A sum of squares for the XXZ model on an open chain of four sites

Each site has a spin ½ with Pauli matrices X, Y, Z, and a string is a product of these. Enclose the lowest eigenvalue E₀ of
  (a) H = 3X₁X₂ + 3Y₁Y₂ + X₂X₃ + Y₂Y₃ + 3X₃X₄ + 3Y₃Y₄ − 2Z₁Z₂ − 2Z₂Z₃ − 2Z₃Z₄
  (b) H = −4X₁X₂ − 4Y₁Y₂ − 2X₂X₃ − 2Y₂Y₃ − 4X₃X₄ − 4Y₃Y₄ − Z₁Z₂ − 2Z₂Z₃ − Z₃Z₄

Bounds are rounded outwards (lower ones down, upper ones up). Unless stated otherwise, percentages come from the rounded numbers as printed.

(a) Giving each term its own lowest eigenvalue, E₀ ≥ −20. The aim is to write the energy as a constant plus squares A†A, whose means cannot be negative. H is unchanged by the site permutation (1 4)(2 3). Average the ground state over the group that this generates, and write ≃ between operators that then have equal means. Then H ≃ 6X₁X₂ + 6Y₁Y₂ + X₂X₃ + Y₂Y₃ − 4Z₁Z₂ − 2Z₂Z₃. In A†A, two strings with real coefficients leave a cross term only if they commute, and a relative factor i reverses that. Take
  A₁ = 2 + 4X₂X₃ + Y₂Y₃ − 2Z₂Z₃ − 4iZ₁Y₂X₃ + iZ₁X₂Y₃
    A₁†A₁ = 42 + 20X₂X₃ + 20Y₂Y₃ − 24Z₂Z₃ + 34Z₁Z₂ − 16Z₁Z₃
  A₂ = 5X₁ + 8X₂ + 10iY₁Z₂ + 8iZ₁Y₂ + 2iY₂Z₃
    A₂†A₂ = 257 + 240X₁X₂ − 228Z₁Z₂ + 240Y₁Y₂ − 32Z₂Z₃ + 32Z₁Z₃
Let W = 2A₁†A₁ + A₂†A₂, and compare it with the energy term by term:
operator | coefficient in W | in 40H
X₁X₂ | 240 | 240
Y₁Y₂ | 240 | 240
X₂X₃ | 2·20 = 40 | 40
Y₂Y₃ | 2·20 = 40 | 40
Z₁Z₂ | 2·34 − 228 = −160 | −160
Z₂Z₃ | 2·(−24) − 32 = −80 | −80
Z₁Z₃ | 2·(−16) + 32 = 0 | 0
1 | 2·42 + 257 = 341 | 0
So 40H ≃ W − 341. As ⟨W⟩ ≥ 0, E₀ ≥ −8.525.

For an upper bound, start from the state with X₁X₂ = Y₁Y₂ = X₃X₄ = Y₃Y₄ = −1. With c = cos θ and s = sin θ, U = exp(iθG/2) has U†PU = cP + i·sPG if P anticommutes with G. Apply U for
  G = Y₁Z₂X₃, c₁ = 15/17, s₁ = 8/17
Only products of the fixed strings have nonzero means in the starting state, so ⟨X₁X₂⟩ = ⟨X₃X₄⟩ = −1, ⟨Y₁Y₂⟩ = ⟨Y₃Y₄⟩ = ⟨Z₁Z₂⟩ = ⟨Z₃Z₄⟩ = −c₁ = −15/17, ⟨X₂X₃⟩ = −s₁ = −8/17, ⟨Y₂Y₃⟩ = ⟨Z₂Z₃⟩ = 0. This gives ⟨H⟩ = 3·(−1) + 3·(−15/17) − 8/17 + 3·(−1) + 3·(−15/17) − 2·(−15/17) − 2·(−15/17) = −140/17 ≤ −8.2352.

Hence −8.525 ≤ E₀ ≤ −8.2352, a gap of 3.5% of the trial energy's depth below the spectrum's mean (at 0). Numerically (uncertified) E₀ ≈ −8.4293, so the upper bound has 67% of the slack. Of the unrounded lower bound's slack in the ground state, in shares rounded to add up, the squares in turn hold 51%, 49%.

(b) Term by term, E₀ ≥ −24. Average as before. Then H ≃ −8X₁X₂ − 8Y₁Y₂ − 2X₂X₃ − 2Y₂Y₃ − 2Z₁Z₂ − 2Z₂Z₃. Take
  A₁ = 6X₂X₃ + 2Z₁Z₂ − 7iZ₁Y₂X₃ + iZ₁X₂Y₃ − 2Z₁Z₃
    A₁†A₁ = 94 + 84Z₁Z₂ − 12Z₁Z₃ − 32X₂X₃ − 32Y₂Y₃ − 22Z₂Z₃
  A₂ = 6Z₁ − 5Z₂ + Z₃ − 4iY₁X₂ + 7iX₁Y₂
    A₂†A₂ = 127 − 116Z₁Z₂ + 12Z₁Z₃ − 118X₁X₂ − 124Y₁Y₂ − 10Z₂Z₃
Let W = A₁†A₁ + A₂†A₂:
operator | in W | in 16H
X₁X₂ | −118 | −128
Y₁Y₂ | −124 | −128
X₂X₃ | −32 | −32
Y₂Y₃ | −32 | −32
Z₁Z₂ | 84 − 116 = −32 | −32
Z₂Z₃ | −22 − 10 = −32 | −32
Z₁Z₃ | −12 + 12 = 0 | 0
1 | 94 + 127 = 221 | 0
So 16H ≃ W − 221 − 10X₁X₂ − 4Y₁Y₂. As ⟨W⟩ ≥ 0 and no string's mean exceeds 1 in size, E₀ ≥ (−221 − 10 − 4)/16 = −235/16 = −14.6875.

For an upper bound, start from the state with X₁X₂ = Y₁Y₂ = X₃X₄ = Y₃Y₄ = 1. Apply U in turn for
  G = Y₁Z₂X₃, c₁ = 24/25, s₁ = 7/25
  G = Y₂Z₃X₄, c₂ = 40/41, s₂ = −9/41
Then ⟨X₁X₂⟩ = ⟨X₃X₄⟩ = c₂ = 40/41, ⟨Y₁Y₂⟩ = ⟨Y₃Y₄⟩ = c₁ = 24/25, ⟨X₂X₃⟩ = s₁ = 7/25, ⟨Y₂Y₃⟩ = −s₂ = 9/41, ⟨Z₁Z₂⟩ = ⟨Z₃Z₄⟩ = −c₁c₂ = −192/205, ⟨Z₂Z₃⟩ = s₁s₂ = −63/1025. This gives ⟨H⟩ = −4·(40/41) − 4·(24/25) − 2·(7/25) − 2·(9/41) − 4·(40/41) − 4·(24/25) + 192/205 − 2·(−63/1025) + 192/205 = −594/41 ≤ −14.4878.

Hence −14.6875 ≤ E₀ ≤ −14.4878, a gap of 1.4% of the trial energy's depth below the spectrum's mean (at 0). Numerically E₀ ≈ −14.6132, so the upper bound has 63% of the slack. The squares hold 31%, 25%, and the leftover terms 44%.